Levels of the one-dimensional well (1 + 4x²)/(1 + x²)⁴, from integrals of the potential

On the whole line, H = −d²/dx² − g v(x), with v = (1 + 4x²)/(1 + x²)⁴. Write its levels as −κ², with κ₁ > κ₂ > …. Bound κ₁ for g = 0.4, 1.2, 2.7, 5, 10 and 25, using only integrals of v and its derivatives. Relative errors are in brackets.

Bounds are rounded outwards (lower ones down, upper ones up). Percentages come from the printed numbers.

The Faddeev–Zakharov trace identities say that Σκ = I₁ + m₀, Σκ³ = I₃ − 3m₂, Σκ⁵ = I₅ + 5m₄ and Σκ⁷ = I₇ − 7m₆. The I are the Korteweg–de Vries integrals below, and mₙ = −∫₀^∞ kⁿ ln|t(k)| dk/π, where t is the transmission amplitude. Since |t| ≤ 1, the mₙ are moments of a positive measure, and dropping them gives bounds that alternate in direction.

Here v′ = −24x³/(1 + x²)⁵ and v″ = 24x²(7x² − 3)/(1 + x²)⁶. Over the whole line, and enclosed in interval arithmetic,
∫v = 9π/16 ≈ 1.767146
∫v² = 837π/2048 ≈ 1.283942
∫v³ = 182871π/524288 ≈ 1.095784
∫v⁴ = 21090285π/67108864 ≈ 0.9873075
∫v′² = 495π/1024 ≈ 1.518641
∫vv′² = 35955π/131072 ≈ 0.8617856
∫v″² = 5031π/2048 ≈ 7.717457

I₁ = (1/4)∫gv ≈ 0.4417865g
I₃ = (3/16)∫g²v² ≈ 0.2407391g²
I₅ = (5/32)∫(g³v³ − g²v′²/2) ≈ 0.1712162g³ − 0.1186438g²
I₇ = (35/256)∫(g⁴v⁴ − 2g³vv′² + g²v″²/5) ≈ 0.1349834g⁴ − 0.2356445g³ + 0.2110242g²

For g ≤ 2.7 there is exactly one level: I₁ > 0 requires one, a wall at x = 0 removes at most one, and a validated node count finds none on either side of it. So κ₁ lies above I₁ and I₅^(1/5) (if I₅ > 0), and below I₃^(1/3) and I₇^(1/7). Cauchy–Schwarz does better: m₂² ≤ m₀m₄ raises the lower bound, and m₄² ≤ m₂m₆ lowers the upper one. Errors are measured from the middle of the node count's interval.
- g = 0.4: the four integrals are about 0.176715, 0.0385183, −0.00802517 and 0.0221382. So κ₁ is above 0.176 (39%), and below 0.338 (18%) and 0.581 (102%). Cauchy–Schwarz leaves 0.224 (22%) to 0.323 (13%), and node counting gives 0.2869 < κ₁ < 0.2870.
- g = 1.2: the four integrals are about 0.530144, 0.346664, 0.125015 and 0.176583. So κ₁ is above 0.530 (22%) and 0.659 (3.5%), and below 0.703 (2.9%) and 0.781 (14%). Cauchy–Schwarz leaves 0.668 (2.2%) to 0.695 (1.8%), and node counting gives 0.6829 < κ₁ < 0.6830.
- g = 2.7: the four integrals are about 1.19282, 1.75499, 2.50514 and 4.07375. So κ₁ is above 1.192 (1.1%) and 1.2016 (0.30%), and below 1.2063 (0.093%) and 1.223 (1.5%). Cauchy–Schwarz leaves 1.2027 (0.21%) to 1.20541 (0.020%), and node counting gives 1.205173 < κ₁ < 1.205174.

With any number of levels, κ₁³ ≤ I₃, κ₁⁷ ≤ I₇ and κ₁² ≥ I₅/I₃. If κ₁³ has to exceed I₃/2, then κ₁⁵ + (I₃ − κ₁³)^(5/3) ≥ I₅ is stronger.
- g = 5: the four integrals are about 2.20893, 6.01848, 18.4359 and 60.1847. So κ₁ is below 1.819 (1.5%) and 1.7957 (0.19%), and above 1.750 (2.4%) and 1.7885 (0.21%). As I₁ exceeds the best upper bound, there are at least two levels. Node counting gives 1.79229 < κ₁ < 1.79230, and numerically κ ≈ 1.792 and 0.5872, whose cubes make up 99% of I₃.
- g = 10: the four integrals are about 4.41787, 24.0739, 159.352 and 1135.29. So κ₁ is below 2.89 (6.1%) and 2.7318 (0.30%), and above 2.57 (5.6%) and 2.72327 (0.013%). As I₁ exceeds the best upper bound, there are at least two levels. Node counting gives 2.723627 < κ₁ < 2.723628, and numerically κ ≈ 2.7236, 1.5682 and 0.20005, whose cubes make up 99.98% of I₃.
- g = 25: the four integrals are about 11.0447, 150.462, 2601.10 and 49177.8. So κ₁ is below 5.32 (16%) and 4.681 (2.2%), and above 4.15 (9.4%). As I₁ exceeds twice the best upper bound, there are at least three levels. Node counting gives 4.5819 < κ₁ < 4.5820, and numerically κ ≈ 4.5820, 3.5082, 2.1834 and 0.87036, whose cubes make up 99.99% of I₃.